Exactly solvable pieces for the SU(4) Heisenberg model on the J₁–J₂–J₃ simple cubic lattice, J = (1, 3/4, 1/2)

SU(4) spins, each with four colours, sit on the infinite J₁–J₂–J₃ simple cubic lattice. Its 3D cell has one site (A), and A(1,0,0) is A shifted by (1,0,0) cells. Each cell's 13 bonds form three symmetry classes:
class 1, J₁ = 1: A–A(1,0,0), A–A(0,1,0), A–A(0,0,1) (first neighbours, making a connected net)
class 2, J₂ = 3/4: A–A(1,1,0), A–A(1,−1,0), A–A(1,0,1), A–A(1,0,−1), A–A(0,1,1), A–A(0,1,−1) (second neighbours, making separate nets)
class 3, J₃ = 1/2: A–A(1,1,1), A–A(1,1,−1), A–A(1,−1,1), A–A(1,−1,−1) (third neighbours, making separate nets)
H = Σ J Pᵢⱼ counts each bond once, and Pᵢⱼ swaps two sites' colours. Bound the ground-state energy per site, e.

Decimal bounds are rounded outwards (lower ones down, upper ones up). Gaps and percentages come from the printed numbers.

Let pₖ be the mean of ⟨P⟩ over class k. The classes have 3, 6 and 4 bonds per site, so e = 3p₁ + (9/2)p₂ + 2p₃. An operator inequality on a small piece, averaged over its symmetry copies, constrains p₁, p₂ and p₃ in any state. Minimizing e under such constraints gives a lower bound. A piece's sites are numbered as listed. The sum C of all swaps within a set equals Σ (column − row) over the boxes of its Young diagram, which has at most four rows, and subsets' diagrams combine by the Littlewood–Richardson rule. Diagrams are given by row lengths, in the order of the C terms.

Single bonds allow −1 ≤ p₁, p₂, p₃ ≤ 1, so e ≥ −19/2, with the optimum p = (−1, −1, −1).

Stars.
(a) On the 14-arm star {A, A(1,0,0), A(−1,0,0), A(0,1,0), A(0,−1,0), A(0,0,1), A(0,0,−1), A(1,1,1), A(1,1,−1), A(1,−1,1), A(1,−1,−1), A(−1,1,1), A(−1,1,−1), A(−1,−1,1), A(−1,−1,−1)}, the sum of the 14 swaps = C(1…15) − C(2…15) has minimum −3, at [5,5,4,1] [5,5,4] (C = 10, 13), [6,4,4,1] [6,4,4] (C = 12, 15), [6,5,3,1] [6,5,3] (C = 14, 17) and others, and next −2. Its six class-1 and eight class-3 bonds give 6p₁ + 8p₃ ≥ −3, which the last optimum's −14 violates.
(b) On the 18-arm star {A, A(1,0,0), A(−1,0,0), A(0,1,0), A(0,−1,0), A(0,0,1), A(0,0,−1), A(1,1,0), A(1,−1,0), A(−1,1,0), A(−1,−1,0), A(1,0,1), A(1,0,−1), A(−1,0,1), A(−1,0,−1), A(0,1,1), A(0,1,−1), A(0,−1,1), A(0,−1,−1)}, the sum of the 18 swaps = C(1…19) − C(2…19) has minimum −3, at [6³,1] [6³] (C = 24, 27), [7,6,5,1] [7,6,5] (C = 27, 30), [7,7,4,1] [7,7,4] (C = 30, 33) and others, and next −2. Its six class-1 and twelve class-2 bonds give 6p₁ + 12p₂ ≥ −3, which the last optimum's −18 violates.
(c) On the 26-arm star {A, A(1,0,0), A(−1,0,0), A(0,1,0), A(0,−1,0), A(0,0,1), A(0,0,−1), A(1,1,0), A(1,−1,0), A(−1,1,0), A(−1,−1,0), A(1,0,1), A(1,0,−1), A(−1,0,1), A(−1,0,−1), A(0,1,1), A(0,1,−1), A(0,−1,1), A(0,−1,−1), A(1,1,1), A(1,1,−1), A(1,−1,1), A(1,−1,−1), A(−1,1,1), A(−1,1,−1), A(−1,−1,1), A(−1,−1,−1)}, the sum of the 26 swaps = C(1…27) − C(2…27) has minimum −3, at [9,9,8,1] [9,9,8] (C = 72, 75), [10,8,8,1] [10,8,8] (C = 74, 77), [10,9,7,1] [10,9,7] (C = 76, 79) and others, and next −2. Its six class-1, twelve class-2 and eight class-3 bonds give 6p₁ + 12p₂ + 8p₃ ≥ −3, which the last optimum's −26 violates.
By (a), (b) and (c), e = (1/8)(6p₁ + 8p₃) + (1/4)(6p₁ + 12p₂) + (1/8)(6p₁ + 12p₂ + 8p₃) ≥ −3/8 − 3/4 − 3/8 = −3/2, now at p = (−1/2, 0, 0).

Simplices.
(d) On the 5-site simplex {A, A(1,0,0), A(0,−1,0), A(0,0,−1), A(1,−1,−1)}, P₁₂+P₁₃+P₁₄+P₁₅+P₂₃+P₂₄+P₂₅+P₃₄+P₃₅+P₄₅ = C(1…5) has minimum −5, at [2,1³], and next −2, at [2,2,1]. Its bonds 1–2, 1–3, 1–4 (class 1), 2–3, 2–4, 2–5, 3–4, 3–5, 4–5 (class 2) and 1–5 (class 3) give 3p₁ + 6p₂ + p₃ ≥ −5, which the last optimum's −3/2 satisfies.
They gain nothing, as p = (−1/2, 0, 0) still satisfies all 12 inequalities kept for these pieces. The others aren't listed here.

Complete multipartite pieces.
(e) On the complete multipartite graph of 1 + 1 + 1 + 1 + 3 sites {A, A(1,0,0), A(0,1,0), A(1,1,1), A(1,1,0), A(1,0,1), A(0,1,1)}, the sum of the 18 swaps = C(1…7) − C(5…7) has minimum −6, at [2³,1] [2,1] (C = −6, 0) and [3,2,1,1] [3] (C = −3, 3), and next −4, at [3,2,2] [3] (C = −1, 3). Its nine class-1, six class-2 and three class-3 bonds give 9p₁ + 6p₂ + 3p₃ ≥ −6, which the last optimum's −9/2 satisfies.
They gain nothing, as p = (−1/2, 0, 0) still satisfies all 100 inequalities kept for these pieces. The others aren't listed here.

Pieces with weighted inner bonds gain nothing, as p = (−1/2, 0, 0) still satisfies all 3143 inequalities kept for these pieces, which aren't listed here.

Trial states give upper bounds.
A group of n sites, antisymmetrized in n colours, has P = −1 inside. Between groups of n and m sites with s colours in common, ⟨P⟩ = s/(nm).
Colour {A, A(0,0,−1)} with 1,2 and {A(0,1,0), A(0,1,−1)} with 3,4, and repeat by (1,0,1), (1,0,−1) and (0,2,0). Then p₁ = (2 × (−1) + 4 × 0 + 6 × 1/2)/12 = 1/12, p₂ = (16 × 0 + 8 × 1/2)/24 = 1/6 and p₃ = 0, so e ≤ 1.
Colour {A, A(1,0,0), A(0,1,0), A(1,1,0)} with 1,2,3,4, and repeat by (1,1,−1), (1,0,1) and (1,−1,−1). Then p₁ = (4 × (−1) + 8 × 1/4)/12 = −1/6, p₂ = (2 × (−1) + 22 × 1/4)/24 = 7/48 and p₃ = 1/4, so e ≤ 21/32 = 0.65625.
Random colours have e = 19/8, and the second state gains 55/32 on that.

Each row keeps the pieces above it, except in the last column. Gaps run from the exact fractions above to the 21/32 of the second state, relative to that gain.
pieces added | inequalities kept for these pieces (the strongest for each left side) | e ≥ | gap | e ≥ from these and single bonds
single bonds | 6 | −9.5000 | 591% | −9.5000
stars | 10 | −1.5000 | 125% | −1.5000
simplices | 12 | −1.5000 | 125% | −4.5000
complete multipartite pieces | 100 | −1.5000 | 125% | −2.1875
pieces with weighted inner bonds | 3143 | −1.5000 | 125% | −2.8291
The last column also rests on:
  6p₁ + 6p₂ + 3p₃ ≥ −5, from equal weights on the 6-site simplex {A, A(1,0,0), A(0,0,−1), A(1,1,0), A(0,1,−1), A(1,1,−1)}
  8p₁ + 8p₂ ≥ −6, from equal weights on the complete bipartite graph of 2 + 8 sites {A, A(1,0,0), A(0,1,0), A(0,−1,0), A(0,0,1), A(0,0,−1), A(1,1,0), A(1,−1,0), A(1,0,1), A(1,0,−1)}
  8p₁ + 16p₂ + 8p₃ ≥ −6, from equal weights on the complete bipartite graph of 2 + 16 sites {A, A(1,0,0), A(0,1,0), A(0,−1,0), A(0,0,1), A(0,0,−1), A(1,1,0), A(1,−1,0), A(1,0,1), A(1,0,−1), A(0,1,1), A(0,1,−1), A(0,−1,1), A(0,−1,−1), A(1,1,1), A(1,1,−1), A(1,−1,1), A(1,−1,−1)}
  12p₁ + 12p₂ + 4p₃ ≥ −8, from weights 2 (5–6, 5–7, 5–8, 6–7, 6–8, 7–8) and 1 (1–5, 1–6, 1–7, 1–8, 2–5, 2–6, 2–7, 2–8, 3–5, 3–6, 3–7, 3–8, 4–5, 4–6, 4–7, 4–8) on the 8-site piece {A, A(1,0,0), A(0,1,0), A(0,0,1), A(1,1,0), A(1,0,1), A(0,1,1), A(1,1,1)}
  20p₁ + 42p₂ + 4p₃ ≥ −22, from weights 7 (1–2), 4 (1–3, 1–4, 1–5, 1–6, 1–7, 1–8, 2–3, 2–4, 2–5, 2–6, 2–7, 2–8) and 1 (3–4, 3–5, 3–6, 3–7, 3–8, 4–5, 4–6, 4–7, 4–8, 5–6, 7–8) on the 8-site piece {A, A(1,1,0), A(1,0,0), A(0,1,0), A(1,0,1), A(0,1,1), A(1,0,−1), A(0,1,−1)}
  44p₁ + 64p₂ + 36p₃ ≥ −42, from weights 10 (1–2, 1–3, 2–3), 6 (1–4, 1–5, 1–6, 1–7, 1–8, 1–9, 2–4, 2–5, 2–6, 2–7, 2–8, 2–9, 3–4, 3–5, 3–6, 3–7, 3–8, 3–9) and 3 (6–7, 8–9) on the 9-site piece {A, A(1,0,0), A(0,1,0), A(1,1,1), A(1,1,−1), A(1,0,1), A(0,1,1), A(1,0,−1), A(0,1,−1)}
  for simplices, e = (3/4)p₃ + (1/2)(3p₁ + 6p₂ + p₃) + (1/4)(6p₁ + 6p₂ + 3p₃) ≥ −3/4 − 5/2 − 5/4 = −9/2
  for complete multipartite pieces, e = (1/12)(9p₁ + 6p₂ + 3p₃) + (1/16)(8p₁ + 8p₂) + (7/32)(8p₁ + 16p₂ + 8p₃) ≥ −1/2 − 3/8 − 21/16 = −35/16
  for pieces with weighted inner bonds, e = (23/784)(12p₁ + 12p₂ + 4p₃) + (9/392)(20p₁ + 42p₂ + 4p₃) + (39/784)(44p₁ + 64p₂ + 36p₃) ≥ −23/98 − 99/196 − 117/56 = −1109/392
Of the inequalities kept in all rows together, 3254 aren't printed above, as no bound in the table needs them.

So −1.5000 ≤ e ≤ 0.6563. The second state leaves slack 4 in (a), 15/4 in (b) and 23/4 in (c). Multiplied by 1/8, 1/4 and 1/8, that is 23.2%, 43.5% and 33.3% of the gap of 69/32. With e ≤ 21/32, single bonds and the lettered inequalities force −0.750 ≤ p₂ ≤ 0.646.

Varying J₂ alone also uses:
  6p₁ ≥ −3, from equal weights on the six-arm star {A, A(1,0,0), A(−1,0,0), A(0,1,0), A(0,−1,0), A(0,0,1), A(0,0,−1)}
  12p₂ ≥ −3, from equal weights on the twelve-arm star {A, A(1,1,0), A(1,−1,0), A(−1,1,0), A(−1,−1,0), A(1,0,1), A(1,0,−1), A(−1,0,1), A(−1,0,−1), A(0,1,1), A(0,1,−1), A(0,−1,1), A(0,−1,−1)}
The bound is then a broken line:
J₂ | optimal p | e ≥
0 to 1 | (−1/2, 0, 0) | −3/2
1 to 2 | (0, −1/4, 0) | −(3/2)J₂